²⁷Al in Elliott's model with spin–orbit coupling and pairing: Casimir bounds

²⁷Al is modelled as five protons and six neutrons in the sd shell, a finite basis of six oscillator orbitals, outside ¹⁶O. In MeV,
H = −0.05 Q·Q − Σl·s − 0.4 P,
where Q = Σ √(16π/5) r²Y₂ is Elliott's quadrupole operator within the shell (oscillator length 1), Σl·s is the spin–orbit coupling, and P is isovector pairing, which has the eigenvalue 6 on one fully coherent L = S = 0 pair. Bound the ground-state energy E.

Bounds are rounded outwards (lower ones down, upper ones up). Gaps come from the printed numbers.

E is at least the sum of the terms' separate minima, which group theory bounds. Q·Q = 4C − 3L(L + 1) ≤ 4C, with the SU(3) Casimir C = λ² + μ² + λμ + 3λ + 3μ. The orbital symmetry is a Young diagram of 11 boxes, with at most four columns (for the four spin–isospin states). Its greatest C comes from giving its rows to orbitals (n_z, n_x, n_y) in an extreme order, with λ = Σ(n_z − n_x) and μ = Σ(n_x − n_y). For [4 4 3],
4·(2,0,0) + 4·(1,1,0) + 3·(1,0,1) = (15, 4, 3), so (λ, μ) = (11, 1) and C = 169.
Another order gives 4·(2,0,0) + 4·(1,1,0) + 3·(0,2,0) = (12, 10, 0), so (λ, μ) = (2, 10) and C = 160.
The best eight of the 16 diagrams are:
diagram | quanta | (λ, μ) | C | −0.2 C
[4 4 3] | (15, 4, 3) | (11, 1) | 169 | −33.8
[4 4 2 1] | 4·(2,0,0) + 4·(1,1,0) + 2·(1,0,1) + (0,2,0) = (14, 6, 2) | (8, 4) | 148 | −29.6
[4 3 3 1] | 4·(2,0,0) + 3·(1,1,0) + 3·(1,0,1) + (0,2,0) = (14, 5, 3) | (9, 2) | 136 | −27.2
[4 4 1 1 1] | 4·(2,0,0) + 4·(1,1,0) + (1,0,1) + (0,2,0) + (0,1,1) = (13, 7, 2) | (6, 5) | 124 | −24.8
[4 3 2 2] | 4·(2,0,0) + 3·(1,1,0) + 2·(1,0,1) + 2·(0,2,0) = (13, 7, 2) | (6, 5) | 124 | −24.8
[4 3 2 1 1] | 4·(2,0,0) + 3·(1,1,0) + 2·(1,0,1) + (0,2,0) + (0,1,1) = (13, 6, 3) | (7, 3) | 109 | −21.8
[3 3 3 2] | 3·(2,0,0) + 3·(1,1,0) + 3·(0,2,0) + 2·(1,0,1) = (11, 9, 2) | (2, 7) | 94 | −18.8
[4 2 2 2 1] | 4·(2,0,0) + 2·(1,1,0) + 2·(1,0,1) + 2·(0,2,0) + (0,1,1) = (12, 7, 3) | (5, 4) | 88 | −17.6

Next, l·s is 1 in d5/2, 0 in s1/2 and −3/2 in d3/2. Filling in that order with protons and with neutrons, Σl·s ≤ [5·1] + [6·1] = 11. The SO(5) quasi-spin Casimir gives P = (11 − v)(19 − v)/8 + [t(t + 1) − T(T + 1)]/2, when v nucleons of isospin t are unpaired. For T ≥ 1/2, its greatest values are 45/2 at (v, t, T) = (1, 1/2, 1/2), 21 at (1, 1/2, 3/2), 37/2 at (1, 1/2, 5/2), 35/2 at (3, 3/2, 1/2) and 16 at (3, 1/2, 1/2). Together, E ≥ −33.8 − 1·11 − 0.4·(45/2) = −53.8 MeV.

The density-matrix conditions DQG (⟨O†O⟩ ≥ 0 for O quadratic in the nucleon operators) and T1, T2 (⟨O†O + OO†⟩ ≥ 0 for cubic O), averaged over isospin with ⟨T²⟩ ≥ 3/4, treat the terms together. The caps Q·Q ≤ 676, Σl·s ≤ 11 and P ≤ 45/2 can be added to them. Gaps to the best upper bound are shares of the quadrupole energy's cap, 33.8 MeV, and the relaxations' means are uncertified.
method | bound | gap | ⟨Q·Q⟩ | ⟨Σl·s⟩ | ⟨P⟩ | time
separate minima | ≥ −53.80 | 44% | – | – | – | –
DQG | ≥ −60.11 | 63% | 990.61 | 1.15 | 23.55 | 70 ms
DQG, caps | ≥ −48.62 | 29% | 676.00 | 5.90 | 22.28 | 60 ms
DQG, T1, T2 | ≥ −43.18 | 13% | 658.32 | 3.19 | 17.67 | 0.7 s
DQG, T1, T2, caps | ≥ −43.18 | 13% | 658.32 | 3.19 | 17.67 | 0.7 s
Hartree–Fock | ≤ −34.66 | – | 588.58 | 2.24 | 7.50 | 0.2 s
diagonalization | ≤ −38.90 | – | 641.00 | 2.29 | 11.42 | 7 s

The DQG optimum exceeds Q·Q's cap by 314.61 and P's cap by 1.05. Adding one cap alone raises its bound to −48.62 for Q·Q and −60.03 for P, and the other changes nothing to these digits. With T1 and T2, the caps add nothing to these digits. In the best trial state, the terms fall short of their caps by 0.05·(676 − 641.00) ≈ 1.75 MeV (Q·Q), 1·(11 − 2.29) ≈ 8.71 MeV (Σl·s) and 0.4·(22.5 − 11.42) ≈ 4.43 MeV (P). In all, −43.18 ≤ E ≤ −38.90 MeV, with the lower bound from the row for DQG, T1 and T2, whose own certificate isn't printed. Since no other term can pass its cap, the ground state has ⟨Q·Q⟩ ≥ (38.90 − 1·11 − 0.4·(45/2))/0.05 ≥ 378.